Casimir bounds for spins 2 on a polyhedron of 4 triangles, 3 quadrilaterals and 2 pentagons

All 10 sites have spin s = 2. H = Σ J Sᵢ·Sⱼ over 17 bonds:
J = 2 on 1–10, 2–3, 3–4, 4–5, 7–9, 9–10
J = 1 on 1–2, 1–8, 2–6, 3–5, 4–6, 5–6, 5–8, 6–7, 7–8, 7–10, 8–9
Bound E₀, the lowest of its 9,765,625 energies, by splitting H into solvable pieces.

Bounds are rounded outwards (lower ones down, upper ones up). Gaps, the slack and its shares come from the printed numbers.

If H is a sum of pieces, E₀ is at least the sum of their lowest eigenvalues. S(A) sums the spins on the sites A, so S(A)² = Σ s(s+1) + 2Σ Sᵢ·Sⱼ. Two such spins of sizes a and b, coupled to c (written a ⊗ b → c), have S(A)·S(B) = [c(c+1) − a(a+1) − b(b+1)]/2. Images are under (1 2)(3 10)(4 9)(5 7)(6 8).

Minimizing each bond, E₀ ≥ −11×2×(2 + 1) − 6×2×2×(2 + 1) = −138. That would need S₅·S(3,4,6,8) = −4×6 = −24, below its minimum −18.

A star is a site with some of its neighbours. A linear program shares the couplings among stars:
  0.5 S₁·S(2,8,10) ≥ −0.5×2×(6 + 1) = −7; likewise S₂·S(1,3,6)
  S₃·S(2,4,5) ≥ −2×(6 + 1) = −14; likewise S₁₀·S(1,7,9)
  S₄·S(3,5,6) ≥ −2×(6 + 1) = −14; likewise S₉·S(7,8,10)
  S₅·S(4,6,8) ≥ −2×(6 + 1) = −14; likewise S₇·S(6,8,9)
  0.5 S₁·S(8,10) ≥ −0.5×2×(4 + 1) = −5; likewise S₂·S(3,6)
Pairs in several pieces get their full J: 2×0.5 = 1 on 1–2, 1–8; 1 + 2×0.5 = 2 on 1–10; 2×1 = 2 on 3–4, 4–5 (and pairs equivalent by symmetry). So E₀ ≥ −2×7 − 2×14 − 2×14 − 2×14 − 2×5 = −108. No weights do better: ⟨Sᵢ·Sⱼ⟩ = −4 on 1–2, 1–8, 2–6, 3–4, 3–5, 5–8, 6–7, 7–10, 9–10; −6 on 1–10, 2–3; −5 on 4–5, 4–6, 5–6, 7–8, 7–9, 8–9 obeys all such inequalities at this energy. But it makes S(4,5,6)² = 18 + 2×(−3×5) = −12, below its minimum 0.

Adding triangles:
  0.5 S₁·S(2,10) ≥ −0.5×2×(4 + 1) = −5; likewise S₂·S(1,3)
  S₃·S(2,4) ≥ −2×(4 + 1) = −10; likewise S₁₀·S(1,9)
  0.5 S(3,4,5)² ≥ 0; likewise S(7,9,10)²
  0.5 S(4,5,6)² ≥ 0; likewise S(7,8,9)²
  S₆·S(2,7) ≥ −2×(4 + 1) = −10; likewise S₈·S(1,5)
  0.5 S₁·S₁₀ ≥ −0.5×2×(2 + 1) = −3; likewise S₂·S₃
Pairs in several pieces get their full J: 2×0.5 = 1 on 1–2; 1 + 2×0.5 = 2 on 1–10; 2×1 = 2 on 3–4, 4–5 (and pairs equivalent by symmetry). Subtract the squares' s(s+1) terms, 6×6 = 36. So E₀ ≥ −2×5 − 2×10 − 2×10 − 2×3 − 36 = −92. Bicliques such as S(3,6)·S(2,4,5) gain nothing.

S(A)², S(B)² and S(A)·S(B) commute, so mixed pieces are solvable too, bonded or not:
  0.5 S₁·S(2,8,10) ≥ −0.5×2×(6 + 1) = −7; likewise S₂·S(1,3,6)
  S(3,6)·S(4,5) + S(4,5)² is least at 4 ⊗ 2 → 2: (−10) + 6 = −4 [2 images]
  S₃·S(2,4) ≥ −2×(4 + 1) = −10; likewise S₁₀·S(1,9)
  0.5 S₁·S₈ ≥ −0.5×2×(2 + 1) = −3; likewise S₂·S₆
  0.5 S₁·S₁₀ ≥ −0.5×2×(2 + 1) = −3; likewise S₂·S₃
  S₅·S₈ ≥ −2×(2 + 1) = −6; likewise S₆·S₇
Pairs in several pieces get their full J: 2×0.5 = 1 on 1–2, 1–8; 1 + 2×0.5 = 2 on 1–10; 2×1 = 2 on 3–4 (and pairs equivalent by symmetry). Subtract the squares' s(s+1) terms, 4×6 = 24. So E₀ ≥ −2×7 − 2×4 − 2×10 − 2×3 − 2×3 − 2×6 − 24 = −90.

Any state's mean energy bounds E₀ from above. A collinear state with 2, 4, 7, 8, 10 down frustrates 3–5, 5–6, 7–8, 7–10 and gives −6×8 − 7×4 + 4×4 = −60. In a coupled state Sᵢ acts as gᵢS(A) (projection theorem), with g = 1 at first. Joining A to B adds the energy K times the product S(A)·S(B), where K = Σ J gᵢgⱼ over the bonds between them:
  Align S(4,8) to 4: g = 1/2.
  Align S(6,9) to 4: g = 1/2.
  S(6,9) with S₇, 4 ⊗ 2 → 2: product (6 − 20 − 6)/2 = −10, K = 1×(1/2) + 2×(1/2) = 1.5, energy −15; g scales by (20 − 10)/6 = 5/3 and −2/3.
  S₁ with S(6,7,9), 2 ⊗ 2 → 4: product (20 − 6 − 6)/2 = 4, K = 0, energy 0; g scales by 1/2 and 1/2.
  S(1,6,7,9) with S₁₀, 4 ⊗ 2 → 2: product (6 − 20 − 6)/2 = −10, K = 2×(1/2) + 1×(−1/3) + 2×(5/12) = 1.5, energy −15; g scales by (20 − 10)/6 = 5/3 and −2/3.
  S(1,6,7,9,10) with S₃, 2 ⊗ 2 → 4: product (20 − 6 − 6)/2 = 4, K = 0, energy 0; g scales by 1/2 and 1/2.
  S(4,8) with S₅, 4 ⊗ 2 → 2: product (6 − 20 − 6)/2 = −10, K = 2×(1/2) + 1×(1/2) = 1.5, energy −15; g scales by (20 − 10)/6 = 5/3 and −2/3.
  S(1,3,6,7,9,10) with S(4,5,8), 4 ⊗ 2 → 2: product (6 − 20 − 6)/2 = −10, K = 1×(5/12)×(5/6) + 2×(1/2)×(5/6) + 1×(−2/3)×(1/2) + 2×1×(25/72)×(5/6) + 1×(−2/3)×(25/72) + 1×(−5/18)×(5/6) = 26/27, energy −260/27; g scales by (20 − 10)/6 = 5/3 and −2/3.
  S(1,3…10) with S₂, 2 ⊗ 2 → 0: product (0 − 6 − 6)/2 = −6, K = 1×(25/36) + 2×(5/6) + 1×(125/216) = 635/216, energy −635/36.
So E₀ ≤ −3×15 − 260/27 − 635/36 = −7805/108, with S = 0.

method | certified E₀ | relative gap to −77.009
17 bonds | ≥ −138.000 | 79%
+ 68 stars | ≥ −108.000 | 40%
+ 4 triangles | ≥ −92.000 | 19%
+ 9 bicliques | ≥ −92.000 | 19%
12 pieces as above | ≥ −90.000 | 17%
best mixed pieces found (1 s) | ≥ −81.406 | 5.7%
SDP, ⟨O†O⟩ ≥ 0 for O linear in the spins (25 moments, <0.1 s) | ≥ −95.396 | 24%
SDP, O quadratic (560 moments, 0.5 s) | ≥ −78.117 | 1.4%
collinear | ≤ −60.000 | 22%
coupled | ≤ −72.268 | 6.2%
matrix-product state (80 multiplets kept, S = 0, 2 s) | ≤ −77.009 | 0

Uncertified ⟨Sᵢ·Sⱼ⟩, averaged over images, in the matrix-product state (coupled state in brackets): −3.33 (−4.17) on 1–2, −3.95 (−3.47) on 1–8, −4.98 (−5.00) on 1–10, −4.36 (−4.17) on 3–4, 0.81 (3.33) on 3–5, −3.26 (−5.00) on 4–5, −2.61 (−2.89) on 4–6, −1.31 (2.31) on 5–6, −4.59 (−5.00) on 5–8. The last split's slack, −77.009 + 90 = 12.991, divides among its pieces by how far their means in that state (from unrounded correlations) exceed their minima:
piece | mean | minimum | share with images
S(3,6)·S(4,5) + S(4,5)² | −1.98 | −4 | 31%
S₅·S₈ | −4.6 | −6 | 22%
0.5 S₁·S₈ | −1.97 | −3 | 16%
0.5 S₁·S(2,8,10) | −6.13 | −7 | 13%
S₃·S(2,4) | −9.34 | −10 | 10%
0.5 S₁·S₁₀ | −2.49 | −3 | 8%